Cutting a C₁₁H₁₁ radical with one square into fragments: lower bounds in the Hubbard model

The molecule is C₁₁H₁₁, with the SMILES [CH2]C=C(C=C)C1=C(C=C)C=C1. Its 11 carbons, numbered in that order, have one π orbital each, and the 11 bonds are 1–2–3–4–5, 6–7–8–9, 10–11, 3–6, 6–11 and 7–10. The Hamiltonian is H = −t Σ hᵢⱼ + U Σ nᵢ↑nᵢ↓, where hᵢⱼ = Σσ (c†ᵢσ cⱼσ + h.c.) hops along a bond. Here t = 1 and U = 2, so energies are in units of t.

We bound E₀, the lowest energy of this finite lattice model with 11 π electrons, using interacting pieces of at most six atoms.

Bounds are rounded outwards (lower ones down, upper ones up), unless marked “about”. Gaps and percentages come from the printed numbers.

From above, the best determinant found gives −8.061 and a Lanczos vector of spin 1/2 over 213,444 determinants gives E₀ ≤ −8.786, with a hopping energy of −12.3. For a lower bound, put xᵢ = nᵢ − 1 and qᵢ = xᵢ²/2. Since Σxᵢ = 0, the on-site terms equal 2Σqᵢ. If H is cut into pieces, E₀ is at least the sum of their lowest eigenvalues, each taken over all electron numbers N and spins S (Anderson's bound).

Start with the bonds. Each term is shared equally among those of the 11 pieces that contain it. Like pieces share a row.

piece | how many | N, S | energy ≥
−h₁₂ + 2q₁ + q₂ | 3 | 2, 0 | −1.3861
−h₂₃ + q₂ + (2/3)q₃ | 5 | 2, 0 | −1.6263
−h₃₆ + (2/3)(q₃ + q₆) | 2 | 2, 0 | −1.6943
−h₁₀,₁₁ + q₁₀ + q₁₁ | 1 | 2, 0 | −1.5616

So E₀ ≥ −3×1.3861 − 5×1.6263 − 2×1.6943 − 1.5616 = −17.2400. The pieces' ground states disagree: ⟨q₂⟩ is 0.162 in {1, 2} but 0.199 in {2, 3} (the symmetry-averaged trial state has 0.166). Moving a little of a term to the piece where it contributes the higher energy raises the sum.

The next table tunes the shares, then adds a free-electron piece that spans the whole graph (its minimum is −Σ|one-electron levels|), and then lets overlapping pieces trade terms Sᵢ·Sⱼ, xᵢxⱼ and longer hops that cancel in the sum. A piece that lies inside a larger one is dropped. A linking piece is a bond that those rings miss, with its neighbours if that makes at most six.

pieces | how many | atoms in each | equal | tuned | free piece | trades | gap/hopping energy | seconds
bonds | 11 | 2 | −17.240 | −17.178 | −11.491 | −11.491 | 22% | 1.0
stars (an atom and its neighbours) | 8 | 3–4 | −10.996 | −10.179 | −9.818 | −9.786 | 8.1% | 2.0
connected triples | 14 | 3 | −12.245 | −11.174 | −10.113 | −10.052 | 10% | 4.0
squares with linking pieces | 5 | 4–6 | −10.544 | −9.425 | −9.422 | −9.234 | 3.6% | 11
connected sets of four | 19 | 4 | −12.310 | −9.554 | −9.551 | −9.423 | 5.2% | 7.1
bonds with all their neighbours | 5 | 5–6 | −11.010 | −9.252 | −9.251 | −9.113 | 2.7% | 18

For the bonds with all their neighbours, the three steps remove 79%, <0.1% and 6% of the equal shares' gap. Without the free piece, the tuned bonds do worse than simply dropping U, which gives about −13.19.

Here is a whole certificate on the bonds with all their neighbours, with the shares from the column “tuned” rounded. One piece is left with no terms. Copies are images under the symmetry (1↔5, 2↔4). A piece's slack is its mean in the symmetry-averaged trial state less its bound.

piece | copies | N, S | energy ≥ | slack
−h₁₂ − 0.8h₂₃ − 0.2h₃₄ − 0.3h₃₆ + 2(q₁ + q₂) + 1.1q₃ + 0.1q₆ | 2 | 5, 1/2 | −2.089 | 0.090
−0.4h₃₆ − 0.9(h₆₇ + h₇,₁₀) − (h₆,₁₁ + h₁₀,₁₁) − 0.2h₇₈ − 0.2q₃ + 1.8q₆ + 1.6q₇ − 0.3q₈ + 2(q₁₀ + q₁₁) | 1 | 5, 1/2 or 7, 1/2 | −3.255 | 0.202
−0.1(h₆₇ + h₇,₁₀) − 0.8h₇₈ − h₈₉ + 0.4q₇ + 2.3q₈ + 2q₉ | 1 | tie, 4 to 6 electrons | −1.838 | 0.102

So E₀ ≥ −2×2.089 − 3.255 − 1.838 = −9.271. The slacks of all copies add up to 0.484, which is this certificate's gap up to rounding, and 42% of that lies in the piece on {3, 6, 7, 8, 10, 11}. The best entry in the table of all the cuts gives −9.113 ≤ E₀ ≤ −8.786.